Raising a lower bound with cutting planes, one fixed square at a time: one C–C σ bond and one C–H σ bond of silirane with its C1–C2 bond stretched to 1.70 Å

Silirane (C₂H₆Si, SMILES C1C[SiH2]1, with its heavy atoms numbered from the left), with its C1–C2 bond stretched from 1.53 to 1.70 Å. Bond lengths in Å: C2–H6 1.08. We keep 4 electrons in 4 delocalized RHF/6-31G* orbitals, named by their main parts, and freeze the other 28. Filled in the mean field: 1 = σ(C2–H6) + σ(C1–C2), 2 = σ(C2–H6) − σ(C1–C2). Empty: 3 = σ*(C1–C2), 4 = σ*(C2–H6).

Let a_p and b_p remove an up and a down electron from orbital p, and E_pq = a_p†a_q + b_p†b_q. Then H = Σ h_pq E_pq + ½ Σ (pq|rs) (E_pq E_rs − δ_qr E_ps) is defined by these rounded integrals, with h_pq = h_qp and (pq|rs) = (qp|rs) = (rs|pq). Any others are set to zero. That can drop small repulsion integrals. With that and the rounding, this H is only a model of the active space. Energies are in millihartree.
h11 = −2179, h22 = −1896, h33 = −1305, h44 = −1202, h12 = −30, h13 = 164, h14 = −134, h23 = −120, h24 = −64, h34 = 29
(11|11) = 590, (11|22) = 491, (11|33) = 472, (11|44) = 560, (22|22) = 495, (22|33) = 494, (22|44) = 465, (33|33) = 574, (33|44) = 405, (44|44) = 644
(12|12) = 125, (13|13) = 67, (14|14) = 98, (23|23) = 104, (24|24) = 71, (34|34) = 22
(11|12) = 48, (11|13) = −70, (11|14) = 41, (11|23) = 47, (11|24) = 3, (11|34) = −27, (22|12) = −19, (22|13) = −22, (22|14) = 34, (22|23) = 17, (22|24) = 29, (22|34) = 8, (33|12) = −84, (33|13) = −25, (33|14) = 72, (33|23) = −18, (33|24) = 49, (33|34) = 7, (44|12) = 119, (44|13) = −60, (44|14) = −4, (44|23) = 91, (44|24) = −10, (44|34) = −16
(12|13) = −10, (12|14) = −30, (12|23) = 50, (12|24) = −24, (12|34) = −10, (13|14) = −33, (13|23) = −60, (13|24) = −15, (13|34) = 14, (14|23) = 12, (14|24) = 69, (14|34) = 3, (23|24) = 22, (23|34) = 5, (24|34) = 23

E₀ is the lowest energy of this finite-basis H for 4 electrons with total spin 0. ⟨H⟩ is linear in the moments γ_pq = ⟨E_pq⟩ and Γ(pq|rs) = ⟨E_pq E_rs⟩ − δ_qr γ_ps, the spin-free one- and two-electron reduced density matrices (RDMs). As H is real, we can take the state to be real, with γ_pq = γ_qp and Γ(pq|rs) = Γ(rs|pq) = Γ(qp|sr). Minimizing ⟨H⟩ over all values of the moments that meet a chosen set of necessary conditions is a semidefinite program, and gives a lower bound (the variational 2-RDM method, or bootstrap).

Our operators are the excitations E_pq, the triplet excitations M_pq = √6 b_p†a_q, the singlet pairs S_pq = b_q a_p + b_p a_q, the triplet pairs T_pq = √6 a_q a_p, the hole pairs S† and T†, and c_p = √2 a_p and c†. The square roots only clear fractions. Averaging a state over all directions of its spin leaves γ and Γ unchanged, so we always do so, for trial states too. Then γ and Γ determine the averages of our operators' products, through ⟨a_p†a_q⟩ = γ_pq/2, ⟨a_p†b_r†b_s a_q⟩ = [2Γ(pq|rs) + Γ(ps|rq)]/6 and ⟨a_p†a_r†a_s a_q⟩ = [Γ(pq|rs) − Γ(ps|rq)]/6, and the same with a and b exchanged.

The N-representability conditions that we impose are:
- Sum rules, two for the number of electrons and one for the total spin: Σ γ_pp = 4, Σ_r Γ(pq|rr) = 3γ_pq and Σ_r Γ(pr|rq) = 0.
- The square O†O has ⟨O†O⟩ ≥ 0 for every real combination O of the operators in a chosen basis, so that their moment matrix ⟨A†B⟩ is positive semidefinite. It has a block for each type of operator, and the constant 1 counts as type E. Complete blocks give the P (S, T), Q (S†, T†) and G (E, M) conditions.

For a cubic operator O, the three-body terms cancel in the anticommutator {O†, O} = O†O + OO†, which we take as its square. So ⟨{O†, O}⟩ ≥ 0 is one more condition on the same moments (Erdahl). Cubic operators in the basis get blocks of their own, with entries ⟨{A†, B}⟩. The blocks Ec and Ma hold the products E_pq c_r (spin 1/2) and M_pq a_r (spin 3/2), and if complete they give the T2 condition. Sc and Ta hold S_pq c_r (spin 1/2) and T_pq a_r (spin 3/2), and give T1. Not all are independent, as S_pq c_r + S_qr c_p + S_rp c_q = 0.

This H is small enough to diagonalize, so we do that first. To make a trial state, we take the main kets of the exact lowest state, and optimize and round their amplitudes. This trial state, which we don't normalize, gives an upper bound. In its kets, pq creates the singlet pair a_p†b_q† + a_q†b_p†, and pp creates a_p†b_p†.
ψ = 1000|11 22⟩ − 80|11 33⟩ − 50|22 44⟩ − 45|12 33⟩ − 41|11 44⟩ + 41|12 44⟩ − 39|22 33⟩ + 19|22 34⟩ − 15|11 34⟩ + 10|33 44⟩ + 6|13 24⟩ − 3|14 23⟩ + |14 33⟩
Its energy is U ≈ −5383.435, and its correlation energy, counted from its first ket, is 32. The orbitals hold 1.98, 1.98, 0.03 and 0.02 electrons, each rounded separately. By the gap we mean U minus the lower bound, and by a gain or loss a rise or fall of the lower bound. We also use E₀ to judge our progress and decide when to stop.

We start with every linear and quadratic operator in the basis. The bound is then −5384.327.

Instead of enlarging the basis, we now add cutting planes: single conditions ⟨{O†, O}⟩ ≥ 0, in which O has up to 6 terms with fixed coefficients. The most violated cut on a few operators is the lowest eigenvector of their moment matrix at the minimizer. We also try 1 − θ times that matrix plus θ times the trial state's, which favours an O that nearly annihilates ψ. The eigenvectors are scaled and rounded to integers.

If the square averages to −v at the minimizer and to s in ψ, then moving the minimizer a fraction v/(v + s) of the way to ψ satisfies the cut. So its gain has the ceiling gap × v/(v + s). At each step we search the cubic operators for small sets that give a violated cut, and shortlist up to ten by cheap estimates that use ψ. We make their cuts for θ = 0, 0.5, 0.8 and 0.95, and discard any that the minimizer satisfies. We try the rest by solving again, and keep the best. Those that we show or work through are picked afterwards: the winner, and a random sample that favours cuts from the same set. Choices are made before rounding, and ties or very near ties are broken arbitrarily. Gains, losses and computed bounds follow from the rounded gaps, so a very small gain or loss shows as zero. Moments, matrix entries, weights and other diagnostics are each rounded from unrounded values, so they can disagree in the last digits, or show as zero when small. Numbers are computed in floating point unless they are called proved. Proved bounds are rounded outwards, and the windows between them come from the printed numbers, as do percentages. By the minimizer we mean the optimal moments, taken near their analytic centre if they aren't unique.

Steps 1 to 8, showing only what we keep:
step | gap | θ | O | ⟨{O†, O}⟩ | in ψ | ceiling | gain
1 | 0.892 | 0.8 | 5 S13c2 + 4 S11c4 − 2 S22c4 | −0.19 | 0.021 | 0.80 | 0.331
2 | 0.561 | 0.5 | 9 M41a4 − 3 M42a3 − M32a4 | −0.21 | 0.012 | 0.53 | 0.126
3 | 0.435 | 0.5 | 4 M11a3 + 4 M43a4 − 3 M12a3 − 3 M22a4 + 2 M12a4 | −0.18 | 0.006 | 0.42 | 0.097
4 | 0.338 | 0.5 | 9 S12c3 + 8 S12c4 − 8 S22c3 + 3 S22c4 | −0.41 | 0.021 | 0.32 | 0.030
5 | 0.308 | 0.5 | 6 M11a2 − 5 M11a4 + 5 M32a3 + 4 M33a4 − 3 M12a4 − 2 M31a4 | −0.31 | 0.026 | 0.284 | 0.024
6 | 0.284 | 0.8 | 15 S22c3 + 13 S24c1 − 12 S12c3 − 5 S14c3 + 4 S33c2 − 3 S33c1 | −0.75 | 0.085 | 0.255 | 0.026
7 | 0.258 | 0.8 | 40 S12c3 − 27 S11c3 + 15 S22c3 + 10 S22c4 + S44c3 | −5.9 | 0.73 | 0.230 | 0.027
8 | 0.231 | 0.95 | 16 M21a2 − 9 M31a3 − 6 M21a4 + 5 M11a4 + 4 M31a4 + 3 M22a3 | −0.50 | 0.015 | 0.224 | 0.013

The dual solution is a certificate: it writes ⟨H⟩ as the bound plus nonnegative terms, such as weighted squares. A term's slack is its value in ψ, so the slacks add up to the gap and show where the bound, or ψ, falls short. In a tight certificate, an operator's square can therefore have a large weight only if the operator nearly annihilates ψ. A certificate's split into squares isn't unique, so squares that we quote in different places can come from different splits.

Step 9. The gap is 0.218. We try 27 cuts, and show 8.
Terms with most slack, taking at most one from each block: the square of E23 − 0.83 E14 − 0.57 E24 − 0.55 E33 + … with weight 102 has 0.05; the square of S12c3 − 0.68 S11c3 + 0.38 S22c3 + 0.25 S22c4 + … with weight 34 has 0.016; the square of M14 − 0.58 M22 − 0.54 M11 − 0.43 M24 + … with weight 11 has 0.015.
For A = M11a2, B = M21a2 and C = M31a4,
⟨{A†, A}⟩ = 3γ11 − 3Γ(11|11) − Γ(11|22) − 2Γ(12|21) = 0.00058
⟨{A†, B}⟩ = 3γ12 − 3Γ(11|12) − 3Γ(12|22) = 0.00010, ⟨{B†, B}⟩ = 3γ22 − Γ(11|22) − 2Γ(12|21) − 3Γ(22|22) = 0.00073
⟨{A†, C}⟩ = −Γ(12|43) − 2Γ(13|42) = 0.0039, ⟨{B†, C}⟩ = −Γ(22|34) − 2Γ(23|42) = −0.0040, ⟨{C†, C}⟩ = 3γ33 − 2Γ(11|33) + Γ(11|44) − Γ(13|31) − Γ(14|41) − 2Γ(33|44) − Γ(34|43) = 0.040
In ψ, these entries are 0.0009578; 0, 0.000952; 0.004231, −0.004548, 0.040594.
θ | O | ⟨{O†, O}⟩ | in ψ | ceiling | gain
0 | 6A − 5B − C | −0.014 | 0.0026 | 0.184 | 0.005
0.5 | 5A − 5B − C | −0.011 | 0.0005 | 0.209 | 0.005
0.8 | 9A − 9B − 2C | −0.034 | 0.0010 | 0.212 | 0.004
0.95 | 10B − 9A + 2C | −0.038 | 0.0009 | 0.213 | 0.004
0.95 | 6 M11a2 + 5 M32a3 − 2 M31a4 | −0.019 | 0.0028 | 0.190 | 0.004
0.8 | 14 M11a2 + 6 M11a4 + 5 M42a4 + 3 M12a4 − 2 M21a4 + 2 M41a3 | −0.16 | 0.024 | 0.190 | 0.009
0 | 5 M43a4 + 3 M33a4 − M21a4 | −0.0078 | 0.0017 | 0.179 | 0.006
0.95 | 23 S14c3 − 8 S13c4 + 5 S22c3 − 4 S12c3 − 3 S44c2 − 2 S12c4 | −0.33 | 0.049 | 0.190 | 0.007
We keep the square of 14 M11a2 + 6 M11a4 + 5 M42a4 + 3 M12a4 − 2 M21a4 + 2 M41a3. Since M41a3 takes an electron from the nearly empty σ*(C1–C2), and its adjoint takes an electron from the nearly empty σ*(C2–H6), both nearly annihilate ψ, and its square averages to only 0.074 there.

Step 10. The gap is 0.209. We try 27 cuts, and show 8.
The minimizer has Γ(11|34) = 0.0078 (0.0071 in ψ; coefficient −54 in ⟨H⟩, counting every term with this moment) and Γ(22|34) = −0.0078 (−0.0066 in ψ; coefficient 16 in ⟨H⟩). For A = M12a4, B = M12a3, C = M22a4, D = M21a4 and F = M41a2,
⟨{A†, A}⟩ = 3γ11 − 2Γ(11|22) − 2Γ(11|44) − Γ(12|21) − Γ(14|41) + Γ(22|44) − Γ(24|42) = 0.05642
⟨{A†, B}⟩ = −2Γ(11|34) − Γ(13|41) + Γ(22|34) − Γ(23|42) = −0.02325, ⟨{B†, B}⟩ = 3γ11 − 2Γ(11|22) − 2Γ(11|33) − Γ(12|21) − Γ(13|31) + Γ(22|33) − Γ(23|32) = 0.0232
⟨{A†, C}⟩ = 3γ12 − 3Γ(12|22) − 2Γ(12|44) − Γ(14|42) = 0.03257, ⟨{B†, C}⟩ = −2Γ(12|43) − Γ(13|42) = −0.00756, ⟨{C†, C}⟩ = 3γ22 − 3Γ(22|22) − Γ(22|44) − 2Γ(24|42) = 0.02196
⟨{A†, D}⟩ = −3Γ(12|12) = −0.02643, ⟨{B†, D}⟩ = 0, ⟨{C†, D}⟩ = −3Γ(12|22) + Γ(12|44) − Γ(14|42) = −0.02108, ⟨{D†, D}⟩ = 3γ22 − 2Γ(11|22) + Γ(11|44) − Γ(12|21) − Γ(14|41) − 2Γ(22|44) − Γ(24|42) = 0.02327
⟨{A†, F}⟩ = 3Γ(14|14) = −0.2956, ⟨{B†, F}⟩ = 3Γ(13|14) = 0.132, ⟨{C†, F}⟩ = 3Γ(14|24) = −0.243, ⟨{D†, F}⟩ = −3Γ(24|24) = 0.245, ⟨{F†, F}⟩ = 3γ44 + Γ(11|22) − 2Γ(11|44) − Γ(12|21) − Γ(14|41) − 2Γ(22|44) − Γ(24|42) = 5.88
In ψ, these entries are 0.05574; −0.020603, 0.02226; 0.03260, −0.007134, 0.02188; −0.02703, 0, −0.02079, 0.02226; −0.2985, 0.1125, −0.2436, 0.2432, 5.877.
θ | O | ⟨{O†, O}⟩ | in ψ | ceiling | gain
0 | 26A + 23B − 22C + 19D − F | −1.3 | 0.30 | 0.170 | 0.018
0.5 | 28A + 24B − 24C + 21D − F | −1.5 | 0.11 | 0.195 | 0.026
0.8 | 29A + 24B − 24C + 23D − F | −1.5 | 0.04 | 0.204 | 0.027
0.95 | 29A + 29D + 26B − 18C − F | −1.4 | 0.01 | 0.208 | 0.019
0 | 8 M11a2 + 6 M22a3 − 6 M31a4 + 5 M12a3 − 4 M32a4 + 3 M22a4 | −0.10 | 0.062 | 0.129 | 0.006
0 | 30 M21a3 + 27 M11a3 − 17 M21a4 − M31a2 | −1.2 | 0.22 | 0.177 | 0.010
0.5 | 10 M43a4 − 4 M31a4 − 3 M32a4 + 2 M22a4 − M42a3 | −0.058 | 0.022 | 0.152 | 0.007
0.95 | 40 S24c1 − 34 S14c2 − 23 S23c1 + S33c1 − S33c2 − S44c1 | −0.30 | 0.037 | 0.186 | 0.000
We keep the square of 29 M12a4 + 24 M12a3 − 24 M22a4 + 23 M21a4 − M41a2. Since M21a4 takes an electron from the nearly empty σ*(C2–H6), and its adjoint puts an electron into the nearly full orbital 1, both nearly annihilate ψ, and its square averages to only 0.022 there.

Step 11. The gap is 0.182. We try 19 cuts, and show 6.
Slack in each block or other part of the certificate, leaving out any that rounds to zero: E 0.073, M 0.012, S 0.017, S† 0.010, T 0.012, T† 0.011, cuts 0.047.
The minimizer has Γ(11|34) = 0.00687 (0.00713 in ψ; coefficient −54 in ⟨H⟩). For A = S14c2, B = S24c1 and C = S13c2,
⟨{A†, A}⟩ = 4 − 2γ11 − 2γ22 − 2γ44 + Γ(11|22) + 2Γ(11|44) + 2Γ(14|41) + Γ(22|44) = 0.00788
⟨{A†, B}⟩ = −2 + γ11 + γ22 + γ44 − Γ(11|44) + Γ(12|21) − Γ(14|41) − Γ(22|44) − Γ(24|42) = 0.00676, ⟨{B†, B}⟩ = 4 − 2γ11 − 2γ22 − 2γ44 + Γ(11|22) + Γ(11|44) + 2Γ(22|44) + 2Γ(24|42) = 0.00793
⟨{A†, C}⟩ = −2γ34 + 2Γ(11|34) + 2Γ(13|41) + Γ(22|34) = −0.00481, ⟨{B†, C}⟩ = γ34 − Γ(11|34) − Γ(13|41) − Γ(22|34) − Γ(23|42) = 0.00006, ⟨{C†, C}⟩ = 4 − 2γ11 − 2γ22 − 2γ33 + Γ(11|22) + 2Γ(11|33) + 2Γ(13|31) + Γ(22|33) = 0.00803
In ψ, these entries are 0.007831; 0.00655, 0.008143; −0.004548, 0, 0.00814.
θ | O | ⟨{O†, O}⟩ | in ψ | ceiling | gain
0 | 5A − 4B + 3C | −0.020 | 0.0009 | 0.174 | 0.011
0.8 | 9A − 7B + 5C | −0.061 | 0.0022 | 0.176 | 0.011
0.95 | 11A − 9B + 6C | −0.095 | 0.0029 | 0.177 | 0.011
0.95 | 37 M43a4 + 30 M32a3 − 17 M31a4 + 8 M22a4 − 6 M32a4 − 4 M41a3 | −2.6 | 0.02 | 0.181 | 0.010
0.95 | 22 S14c2 − 22 S24c1 + 17 S13c4 − 7 S12c3 + 3 S33c2 | −1.0 | 0.02 | 0.178 | 0.012
0.5 | 7 S14c2 − 7 S24c1 − 7 S34c1 − 2 S12c3 + 2 S33c2 − S44c2 | −0.17 | 0.009 | 0.173 | 0.007
We keep the square of 22 S14c2 − 22 S24c1 + 17 S13c4 − 7 S12c3 + 3 S33c2.

Step 12. The gap is 0.170. We try 24 cuts, and show 8.
The minimizer has Γ(12|23) = −0.0012 (0.0000 in ψ; coefficient 100 in ⟨H⟩) and Γ(22|23) = −0.0023 (0.0000 in ψ; coefficient 34 in ⟨H⟩). For A = S24c3, B = S12c4, C = S14c2, D = S11c4, F = S22c4 and G = S44c2,
⟨{A†, A}⟩ = 4 − 2γ22 − 2γ33 − 2γ44 + Γ(22|33) + 2Γ(22|44) + 2Γ(24|42) + Γ(33|44) = 0.00202
⟨{A†, B}⟩ = γ13 − Γ(12|23) − Γ(13|22) + Γ(14|43) = 0.00022, ⟨{B†, B}⟩ = 4 − 2γ11 − 2γ22 − 2γ44 + 2Γ(11|22) + Γ(11|44) + 2Γ(12|21) + Γ(22|44) = 0.0289
⟨{A†, C}⟩ = γ13 + Γ(12|23) − Γ(13|44) − Γ(14|43) = −0.000274, ⟨{B†, C}⟩ = −2 + γ11 + γ22 + γ44 − Γ(11|22) − Γ(11|44) − Γ(12|21) − Γ(14|41) + Γ(24|42) = −0.01431, ⟨{C†, C}⟩ = 4 − 2γ11 − 2γ22 − 2γ44 + Γ(11|22) + 2Γ(11|44) + 2Γ(14|41) + Γ(22|44) = 0.007817
⟨{A†, D}⟩ = −2Γ(12|13) = 0.00014, ⟨{B†, D}⟩ = −4γ12 + 4Γ(11|12) + 2Γ(12|44) = −0.02625, ⟨{C†, D}⟩ = 2γ12 − 2Γ(11|12) + 2Γ(14|42) = 0.01503, ⟨{D†, D}⟩ = 8 − 8γ11 − 4γ44 + 4Γ(11|11) + 4Γ(11|44) = 0.02933
⟨{A†, F}⟩ = 2γ23 − 2Γ(22|23) + 2Γ(24|43) = 0.00088, ⟨{B†, F}⟩ = −4γ12 + 4Γ(12|22) + 2Γ(12|44) = −0.0453, ⟨{C†, F}⟩ = 2γ12 − 2Γ(12|22) − 2Γ(12|44) − 2Γ(14|42) = 0.02075, ⟨{D†, F}⟩ = 4Γ(12|12) = 0.03583, ⟨{F†, F}⟩ = 8 − 8γ22 − 4γ44 + 4Γ(22|22) + 4Γ(22|44) = 0.0764
⟨{A†, G}⟩ = 2γ34 + 2Γ(23|42) − 2Γ(34|44) = 0.0138, ⟨{B†, G}⟩ = 2γ14 − 2Γ(12|24) − 2Γ(14|22) − 2Γ(14|44) = −0.0009, ⟨{C†, G}⟩ = −4γ14 + 2Γ(14|22) + 4Γ(14|44) = 0.00234, ⟨{D†, G}⟩ = −4Γ(12|14) = 0.00027, ⟨{F†, G}⟩ = 4γ24 − 4Γ(22|24) − 4Γ(24|44) = −0.0011, ⟨{G†, G}⟩ = 8 − 4γ22 − 8γ44 + 4Γ(22|44) + 4Γ(44|44) = 0.101
In ψ, these entries are 0.00203; −0.00003, 0.029074; 0.000059, −0.014381, 0.007831; 0, −0.02652, 0.015059, 0.02968; −0.00006, −0.04467, 0.020536, 0.03604, 0.07433; 0.01348, −0.00031, 0.00063, 0, −0.00035, 0.0988.
θ | O | ⟨{O†, O}⟩ | in ψ | ceiling | gain
0 | 6A − 4B + 4C − 3D − 2F − G | −0.073 | 0.013 | 0.144 | 0.009
0.5 | 7A + 6C − 4D − 4B − 2F − G | −0.10 | 0.014 | 0.149 | 0.009
0.8 | 9C + 7A − 5D − 3B − 2F − G | −0.13 | 0.012 | 0.156 | 0.008
0.95 | 40C − 18D + 13A − 4F − 2B − 2G | −0.91 | 0.059 | 0.160 | 0.007
0.95 | 22 M11a3 − 12 M12a3 + 7 M21a3 + 6 M41a4 − 5 M21a2 − 2 M41a3 | −0.42 | 0.066 | 0.147 | 0.011
0.8 | 9 M43a4 − 3 M31a3 + 3 M42a4 + 2 M22a4 − M32a4 | −0.059 | 0.0063 | 0.154 | 0.007
0.5 | 20 M43a4 + 11 M41a4 − 5 M31a4 + 4 M22a4 − 4 M32a4 − 3 M41a3 | −0.43 | 0.078 | 0.144 | 0.006
0 | 6 S34c2 + 5 S24c1 − 4 S14c2 − 3 S23c1 − 2 S44c1 + S33c1 | −0.081 | 0.014 | 0.145 | 0.006
We keep the square of 22 M11a3 − 12 M12a3 + 7 M21a3 + 6 M41a4 − 5 M21a2 − 2 M41a3.

Step 13. The gap is 0.159. We try 26 cuts, and show 8.
Terms with most slack: the square of E14 + 0.96 E24 + 0.46 E33 − 0.44 + … with weight 97 has 0.031; the square of M23 + 0.68 M14 − 0.68 M13 − 0.24 M11 + … with weight 42 has 0.017; the square of S12c3 + 0.89 S12c4 − 0.89 S22c3 + 0.33 S22c4 with weight 41 has 0.011.
The minimizer has Γ(11|33) = 0.0349 (0.0341 in ψ). For A = M11a3, B = M22a3 and C = M11a4,
⟨{A†, A}⟩ = 3γ11 − 3Γ(11|11) − Γ(11|33) − 2Γ(13|31) = 0.021786
⟨{A†, B}⟩ = −Γ(11|22) − 2Γ(12|21) = −0.021385, ⟨{B†, B}⟩ = 3γ22 − 3Γ(22|22) − Γ(22|33) − 2Γ(23|32) = 0.022017
⟨{A†, C}⟩ = −Γ(11|34) − 2Γ(13|41) = 0.00503, ⟨{B†, C}⟩ = 0, ⟨{C†, C}⟩ = 3γ11 − 3Γ(11|11) − Γ(11|44) − 2Γ(14|41) = 0.0220
In ψ, these entries are 0.0218894; −0.0215662, 0.0222009; 0.0045483, 0, 0.0222.
θ | O | ⟨{O†, O}⟩ | in ψ | ceiling | gain
0 | 22A + 21B − 5C | −0.062 | 0.012 | 0.133 | 0.004
0.5 | 23A + 22B − 5C | −0.067 | 0.0086 | 0.141 | 0.004
0.8 | 28A + 27B − 6C | −0.10 | 0.009 | 0.146 | 0.004
0.95 | 29A + 28B − 6C | −0.10 | 0.007 | 0.149 | 0.004
0 | 8 M11a2 + 8 M32a3 − 7 M11a3 − 4 M21a3 − 3 M31a4 + 2 M11a4 | −0.13 | 0.040 | 0.122 | 0.003
0.8 | 40 M11a3 + 34 M21a3 + 16 M22a4 − 15 M32a3 − 3 M32a4 − M31a2 | −1.6 | 0.19 | 0.142 | 0.010
0.8 | 5 M43a4 − M11a4 | −0.0025 | 0.00066 | 0.126 | 0.002
0.8 | 7 S13c2 − 6 S23c1 − 5 S24c3 + 4 S14c2 − S44c1 | −0.043 | 0.0019 | 0.152 | 0.005
We keep the square of 40 M11a3 + 34 M21a3 + 16 M22a4 − 15 M32a3 − 3 M32a4 − M31a2.

Step 14. The gap is 0.149. We try 22 cuts, and show 6.
The minimizer has Γ(22|33) = 0.0150 (0.0156 in ψ). For A = S24c3 and B = S44c1,
⟨{A†, A}⟩ = 4 − 2γ22 − 2γ33 − 2γ44 + Γ(22|33) + 2Γ(22|44) + 2Γ(24|42) + Γ(33|44) = 0.001954
⟨{A†, B}⟩ = 2Γ(13|42) = −0.01086, ⟨{B†, B}⟩ = 8 − 4γ11 − 8γ44 + 4Γ(11|44) + 4Γ(44|44) = 0.0535
In ψ, these entries are 0.002029; −0.010397, 0.05413.
θ | O | ⟨{O†, O}⟩ | in ψ | ceiling | gain
0 | 5A + B | −0.0063 | 0.00089 | 0.131 | 0.002
0.95 | 16A + 3B | −0.061 | 0.0085 | 0.131 | 0.002
0.95 | 24 M21a2 − 14 M31a3 + 6 M31a4 − 2 M12a3 + M11a4 − M21a3 | −0.37 | 0.021 | 0.141 | 0.004
0.8 | 37 M31a4 + 33 M32a4 − 16 M22a4 + 10 M12a4 − 5 M22a3 − M23a4 | −1.8 | 0.43 | 0.120 | 0.010
0.8 | 40 M33a4 + 10 M32a3 − 8 M22a3 + 3 M32a4 | −0.64 | 0.15 | 0.121 | 0.005
0 | 12 S23c4 − 6 S11c4 − 6 S13c2 + 3 S22c4 − 2 S33c2 | −0.20 | 0.066 | 0.112 | 0.007
We keep the square of 37 M31a4 + 33 M32a4 − 16 M22a4 + 10 M12a4 − 5 M22a3 − M23a4.

Step 15. The gap is 0.139. We try 28 cuts, and show 6.
The minimizer has Γ(22|33) = 0.0151 (0.0156 in ψ) and Γ(13|42) = −0.00547 (−0.00520 in ψ; coefficient −30 in ⟨H⟩). For A = S24c3 and B = S44c1,
⟨{A†, A}⟩ = 4 − 2γ22 − 2γ33 − 2γ44 + Γ(22|33) + 2Γ(22|44) + 2Γ(24|42) + Γ(33|44) = 0.001993
⟨{A†, B}⟩ = 2Γ(13|42) = −0.01094, ⟨{B†, B}⟩ = 8 − 4γ11 − 8γ44 + 4Γ(11|44) + 4Γ(44|44) = 0.0536
In ψ, these entries are 0.002029; −0.010397, 0.05413.
θ | O | ⟨{O†, O}⟩ | in ψ | ceiling | gain
0 | 5A + B | −0.0060 | 0.00089 | 0.121 | 0.003
0.95 | 16A + 3B | −0.058 | 0.0085 | 0.121 | 0.003
0.8 | 9 M33a4 + 2 M11a3 | −0.017 | 0.0009 | 0.132 | 0.005
0.8 | 19 M33a4 − 12 M21a4 + 12 M31a3 − 11 M22a4 + 3 M42a3 + 2 M32a4 | −0.44 | 0.046 | 0.126 | 0.009
0.95 | 22 S23c4 − 19 S24c3 − 16 S34c1 + 3 S13c2 + S11c3 | −0.52 | 0.018 | 0.134 | 0.005
0.5 | 10 S13c4 − 10 S23c1 + 9 S13c2 + 2 S22c4 + 2 S33c2 | −0.16 | 0.019 | 0.124 | 0.005
We keep the square of 19 M33a4 − 12 M21a4 + 12 M31a3 − 11 M22a4 + 3 M42a3 + 2 M32a4.

Step 16. The gap is 0.130. We try 24 cuts, and show 8.
The minimizer has Γ(11|13) = 0.004 (0.000 in ψ; coefficient −140 in ⟨H⟩). For A = S13c4, B = S33c2 and C = S11c4,
⟨{A†, A}⟩ = 4 − 2γ11 − 2γ33 − 2γ44 + 2Γ(11|33) + Γ(11|44) + 2Γ(13|31) + Γ(33|44) = 0.00215
⟨{A†, B}⟩ = 2Γ(13|42) = −0.011026, ⟨{B†, B}⟩ = 8 − 4γ22 − 8γ33 + 4Γ(22|33) + 4Γ(33|33) = 0.0539
⟨{A†, C}⟩ = −4γ13 + 4Γ(11|13) + 2Γ(13|44) = 0.0019, ⟨{B†, C}⟩ = 0, ⟨{C†, C}⟩ = 8 − 8γ11 − 4γ44 + 4Γ(11|11) + 4Γ(11|44) = 0.0294
In ψ, these entries are 0.002031; −0.010397, 0.05413; 0.00006, 0, 0.030.
θ | O | ⟨{O†, O}⟩ | in ψ | ceiling | gain
0 | 14A + 3B − C | −0.043 | 0.040 | 0.067 | 0.003
0.5 | 25A + 5B − C | −0.13 | 0.050 | 0.094 | 0.007
0.8 | 40A + 8B − C | −0.29 | 0.085 | 0.101 | 0.007
0.95 | 16A + 3B | −0.023 | 0.0090 | 0.093 | 0.002
0 | 4 M11a2 − 4 M21a2 + 3 M11a4 + 3 M41a4 + 3 M42a4 + 2 M12a4 | −0.029 | 0.010 | 0.097 | 0.004
0 | 5 M21a2 − 5 M41a4 − 3 M11a4 − 2 M12a4 + 2 M42a3 | −0.031 | 0.013 | 0.092 | 0.002
0.8 | 7 S14c3 − 6 S13c4 + 5 S34c2 + 4 S11c4 + 3 S12c4 + 3 S13c2 | −0.047 | 0.0082 | 0.111 | 0.004
0.8 | 26 S13c4 + 5 S33c2 | −0.066 | 0.023 | 0.096 | 0.002
We keep the square of 40 S13c4 + 8 S33c2 − S11c4.

Step 17. The gap is 0.123. We try 27 cuts, and show 6.
Slack by part: E 0.033, M 0.025, S 0.005, S† 0.016, T 0.003, T† 0.003, cuts 0.038.
The minimizer has Γ(33|34) = 0.00095 (0.00116 in ψ; coefficient 14 in ⟨H⟩) and Γ(11|34) = 0.00691 (0.00713 in ψ; coefficient −54 in ⟨H⟩). For A = S34c1, B = S33c2, C = S33c1 and D = S44c2,
⟨{A†, A}⟩ = 4 − 2γ11 − 2γ33 − 2γ44 + Γ(11|33) + Γ(11|44) + 2Γ(33|44) + 2Γ(34|43) = 0.00470
⟨{A†, B}⟩ = 2Γ(12|43) = 0.012197, ⟨{B†, B}⟩ = 8 − 4γ22 − 8γ33 + 4Γ(22|33) + 4Γ(33|33) = 0.05430
⟨{A†, C}⟩ = −4γ34 + 2Γ(11|34) + 4Γ(33|34) = 0.01756, ⟨{B†, C}⟩ = −4γ12 + 4Γ(12|33) = 0.07151, ⟨{C†, C}⟩ = 8 − 4γ11 − 8γ33 + 4Γ(11|33) + 4Γ(33|33) = 0.09856
⟨{A†, D}⟩ = 2Γ(12|34) = −0.01054, ⟨{B†, D}⟩ = 4Γ(34|34) = 0.01265, ⟨{C†, D}⟩ = 0, ⟨{D†, D}⟩ = 8 − 4γ22 − 8γ44 + 4Γ(22|44) + 4Γ(44|44) = 0.0985
In ψ, these entries are 0.004629; 0.0123325, 0.054125; 0.017856, 0.07119, 0.09878; −0.00999, 0.012066, 0, 0.09877.
θ | O | ⟨{O†, O}⟩ | in ψ | ceiling | gain
0 | 5A − 4B + 2C + D | −0.0084 | 0.0040 | 0.083 | 0.002
0.5 | 11A − 7B + 3C + 2D | −0.030 | 0.0082 | 0.097 | 0.002
0.8 | 18A − 10B + 4C + 3D | −0.064 | 0.015 | 0.100 | 0.002
0.95 | 39 M21a2 − 23 M42a4 − 8 M11a2 − 8 M41a4 − 3 M11a4 − 2 M12a4 | −0.48 | 0.035 | 0.115 | 0.002
0 | 3 S13c2 + 3 S14c3 − 3 S24c3 + S11c3 | −0.0090 | 0.0036 | 0.088 | 0.003
0.8 | 12 S24c3 + 10 S34c1 − 6 S13c2 − 5 S33c2 − 2 S11c3 + 2 S33c1 | −0.15 | 0.016 | 0.111 | 0.006
We keep the square of 12 S24c3 + 10 S34c1 − 6 S13c2 − 5 S33c2 − 2 S11c3 + 2 S33c1.

Step 18. The gap is 0.117. We try 26 cuts, and show 8.
Terms with most slack: the square of E24 + 0.7 E23 + 0.69 E14 − 0.64 E13 + … with weight 113 has 0.031; the square of M13 − 0.85 M23 − 0.83 M14 + 0.29 M11 + … with weight 23 has 0.012; the square of S12c3 + 0.89 S12c4 − 0.89 S22c3 + 0.33 S22c4 with weight 31 has 0.008.
The minimizer has Γ(11|34) = 0.00679 (0.00713 in ψ; coefficient −54 in ⟨H⟩). For A = S14c3, B = S33c2, C = S33c1 and D = S44c1,
⟨{A†, A}⟩ = 4 − 2γ11 − 2γ33 − 2γ44 + Γ(11|33) + 2Γ(11|44) + 2Γ(14|41) + Γ(33|44) = 0.00193
⟨{A†, B}⟩ = −2Γ(12|43) − 2Γ(13|42) = −0.00144, ⟨{B†, B}⟩ = 8 − 4γ22 − 8γ33 + 4Γ(22|33) + 4Γ(33|33) = 0.05436
⟨{A†, C}⟩ = 2γ34 − 2Γ(11|34) − 2Γ(13|41) − 2Γ(33|34) = −0.00363, ⟨{B†, C}⟩ = −4γ12 + 4Γ(12|33) = 0.07139, ⟨{C†, C}⟩ = 8 − 4γ11 − 8γ33 + 4Γ(11|33) + 4Γ(33|33) = 0.0986
⟨{A†, D}⟩ = 2γ34 + 2Γ(13|41) − 2Γ(34|44) = −0.01025, ⟨{B†, D}⟩ = 0, ⟨{C†, D}⟩ = 4Γ(34|34) = 0.01263, ⟨{D†, D}⟩ = 8 − 4γ11 − 8γ44 + 4Γ(11|44) + 4Γ(44|44) = 0.0542
In ψ, these entries are 0.0017198; −0.001935, 0.054125; −0.00438, 0.07119, 0.09878; −0.009355, 0, 0.012066, 0.054125.
θ | O | ⟨{O†, O}⟩ | in ψ | ceiling | gain
0 | 19A + 7B − 5C + 5D | −0.089 | 0.049 | 0.075 | 0.003
0.5 | 22A + 6B + 5D − 4C | −0.10 | 0.017 | 0.100 | 0.003
0.8 | 38A + 8B + 8D − 5C | −0.25 | 0.020 | 0.108 | 0.003
0.95 | 40A + 8D + 7B − 4C | −0.21 | 0.020 | 0.107 | 0.002
0.8 | 27 M11a2 + 16 M42a4 + 7 M42a3 − 6 M22a4 + 4 M12a4 − 2 M22a3 | −0.22 | 0.031 | 0.103 | 0.005
0.95 | 13 M42a4 + 6 M31a4 + 4 M42a3 + 3 M32a4 + 2 M11a2 | −0.043 | 0.0019 | 0.112 | 0.003
0.5 | 12 M42a4 + 9 M33a4 + 7 M31a4 + 4 M32a4 + 4 M42a3 − 2 M22a3 | −0.11 | 0.015 | 0.103 | 0.002
0.5 | 17 S34c2 − 11 S44c1 − 5 S44c2 − 3 S12c4 + 3 S33c1 − 2 S22c4 | −0.11 | 0.043 | 0.084 | 0.005
We keep the square of 17 S34c2 − 11 S44c1 − 5 S44c2 − 3 S12c4 + 3 S33c1 − 2 S22c4.

Step 19. The gap is 0.112. We try 16 cuts, and show 6.
The minimizer has γ23 = 0.0005 (0.0000 in ψ; coefficient −240 in ⟨H⟩) and Γ(23|44) = −0.0006 (0.0000 in ψ; coefficient 182 in ⟨H⟩). For A = S14c3, B = S14c2, C = S24c1, D = S23c1 and F = S44c1,
⟨{A†, A}⟩ = 4 − 2γ11 − 2γ33 − 2γ44 + Γ(11|33) + 2Γ(11|44) + 2Γ(14|41) + Γ(33|44) = 0.002013
⟨{A†, B}⟩ = −2γ23 + Γ(11|23) + Γ(23|44) = −0.000356, ⟨{B†, B}⟩ = 4 − 2γ11 − 2γ22 − 2γ44 + Γ(11|22) + 2Γ(11|44) + 2Γ(14|41) + Γ(22|44) = 0.007935
⟨{A†, C}⟩ = γ23 + Γ(12|31) − Γ(23|44) − Γ(24|43) = −0.000043, ⟨{B†, C}⟩ = −2 + γ11 + γ22 + γ44 − Γ(11|44) + Γ(12|21) − Γ(14|41) − Γ(22|44) − Γ(24|42) = 0.006186, ⟨{C†, C}⟩ = 4 − 2γ11 − 2γ22 − 2γ44 + Γ(11|22) + Γ(11|44) + 2Γ(22|44) + 2Γ(24|42) = 0.00822
⟨{A†, D}⟩ = γ24 − Γ(11|24) − Γ(12|41) − Γ(23|34) − Γ(24|33) = 0.000583, ⟨{B†, D}⟩ = γ34 − Γ(11|34) − Γ(13|41) − Γ(22|34) − Γ(23|42) = 0.00017, ⟨{C†, D}⟩ = −2γ34 + Γ(11|34) + 2Γ(22|34) + 2Γ(23|42) = 0.004596, ⟨{D†, D}⟩ = 4 − 2γ11 − 2γ22 − 2γ33 + Γ(11|22) + Γ(11|33) + 2Γ(22|33) + 2Γ(23|32) = 0.0079
⟨{A†, F}⟩ = 2γ34 + 2Γ(13|41) − 2Γ(34|44) = −0.010455, ⟨{B†, F}⟩ = 2γ24 + 2Γ(12|41) − 2Γ(24|44) = −0.001605, ⟨{C†, F}⟩ = −4γ24 + 2Γ(11|24) + 4Γ(24|44) = 0.001136, ⟨{D†, F}⟩ = 4Γ(24|34) = −0.00131, ⟨{F†, F}⟩ = 8 − 4γ11 − 8γ44 + 4Γ(11|44) + 4Γ(44|44) = 0.05417
In ψ, these entries are 0.00172; 0, 0.00783; 0.000035, 0.00655, 0.00814; 0.00018, 0, 0.00455, 0.00782; −0.00936, −0.00035, 0.00018, 0, 0.0541.
θ | O | ⟨{O†, O}⟩ | in ψ | ceiling | gain
0 | 5A + 2B − 2C + D + F | −0.0087 | 0.0036 | 0.079 | 0.003
0.8 | 11A − 7C + 6B + 4D + 2F | −0.034 | 0.011 | 0.085 | 0.001
0.95 | 30 M43a4 − 18 M42a4 − 9 M31a4 − 6 M11a4 − 4 M32a4 − 4 M41a3 | −0.40 | 0.031 | 0.104 | 0.002
0.5 | 12 M42a4 − 11 M43a4 + 6 M31a4 + 4 M42a3 + 3 M32a4 − 2 M22a4 | −0.14 | 0.013 | 0.102 | 0.004
0 | 7 M42a4 − 6 M43a4 + 2 M42a3 − M22a4 + M31a4 | −0.030 | 0.011 | 0.082 | 0.002
0.8 | 16 S14c3 + 13 S14c2 − 13 S24c1 − 4 S12c3 + 3 S44c1 | −0.10 | 0.023 | 0.091 | 0.002
We keep the square of 12 M42a4 − 11 M43a4 + 6 M31a4 + 4 M42a3 + 3 M32a4 − 2 M22a4.

Steps 20 and 21, showing only what we keep:
step | gap | θ | O | ⟨{O†, O}⟩ | in ψ | ceiling | gain
20 | 0.108 | 0.95 | 40 M33a4 + 25 M43a4 + 9 M11a3 − 6 M11a4 + M31a4 + M32a4 | −0.60 | 0.022 | 0.104 | 0.007
21 | 0.101 | 0 | 31 M11a2 − 25 M21a3 − 22 M12a3 + 19 M21a4 − 19 M31a3 + M31a2 | −1.2 | 0.23 | 0.085 | 0.003

With 21 cuts, the bound is −5383.533 and the gap is 0.098. We stop here to keep the program small. These are the cuts' weights in the final certificate, and what each is now worth:
step | gain when added | weight now | loss if removed now
1 | 0.331 | 0 | 0.000
2 | 0.126 | 0 | 0.000
3 | 0.097 | 0.19 | 0.001
4 | 0.030 | 0.15 | 0.003
5 | 0.024 | 0 | 0.000
6 | 0.026 | 0.031 | 0.004
7 | 0.027 | 0 | 0.000
8 | 0.013 | 0.078 | 0.026
9 | 0.009 | 0 | 0.000
10 | 0.027 | 0.051 | 0.063
11 | 0.012 | 0.054 | 0.024
12 | 0.011 | 0.051 | 0.007
13 | 0.010 | 0.023 | 0.034
14 | 0.010 | 0.0089 | 0.013
15 | 0.009 | 0.022 | 0.002
16 | 0.007 | 0.026 | 0.004
17 | 0.006 | 0.18 | 0.018
18 | 0.005 | 0.075 | 0.005
19 | 0.004 | 0.044 | 0.003
20 | 0.007 | 0.022 | 0.008
21 | 0.003 | 0.0052 | 0.003
Putting the cuts' terms into the basis instead (42 more operators), so that the solver can choose the coefficients, leaves a gap of 0.043.

For comparison, we can always take the most violated cut that we find, with θ = 0. To offset the factors √6, we divide the violations in blocks Ma and Ta by 1.5 before comparing them. That gives these cuts and gaps: 3 S22c3 − 2 S11c3 − 2 S12c4 → 0.706; 2 S24c1 − S12c3 − S12c4 + S22c3 − S22c4 → 0.425; 3 S13c2 − 2 S23c1 + 2 S34c1 + 2 S34c2 + S11c4 − S44c1 → 0.389; 6 S23c1 − 5 S13c2 + 4 S34c1 + 4 S34c2 − 2 S44c1 − S22c4 → 0.323; 22 S22c4 + 17 S22c3 − 16 S11c4 + S33c4 → 0.299; 6 S14c3 + 5 S33c2 − 5 S34c1 − 2 S33c1 − 2 S44c2 → 0.264; 4 S22c3 − 3 S12c3 − 2 S12c4 + 2 S13c2 → 0.234; 5 S34c1 − 4 S14c2 + 4 S24c1 − 2 S13c2 − S33c2 − S44c1 → 0.228; 5 S23c1 + 5 S34c1 − 4 S13c2 − 3 S34c2 − 2 S33c2 − S22c4 → 0.221; 5 S23c4 − 5 S24c3 − 4 S14c2 − 4 S34c1 − 3 S22c3 + 2 S11c3 → 0.216. After as many cuts, the search above had 0.182.

Completing every cubic block would leave a gap of 0.014.

The sum-of-squares certificate for the conditions that we chose, rounded to rational numbers and verified in exact arithmetic, proves E₀ ≥ −5383.534.

With the trial state, we have proved −5383.534 ≤ E₀ ≤ −5383.435, a window of 0.099, or 0.31% of ψ's correlation energy. Our earlier diagonalization gave E₀ ≈ −5383.450, so the lower bound is off by 0.084 and the upper by 0.015.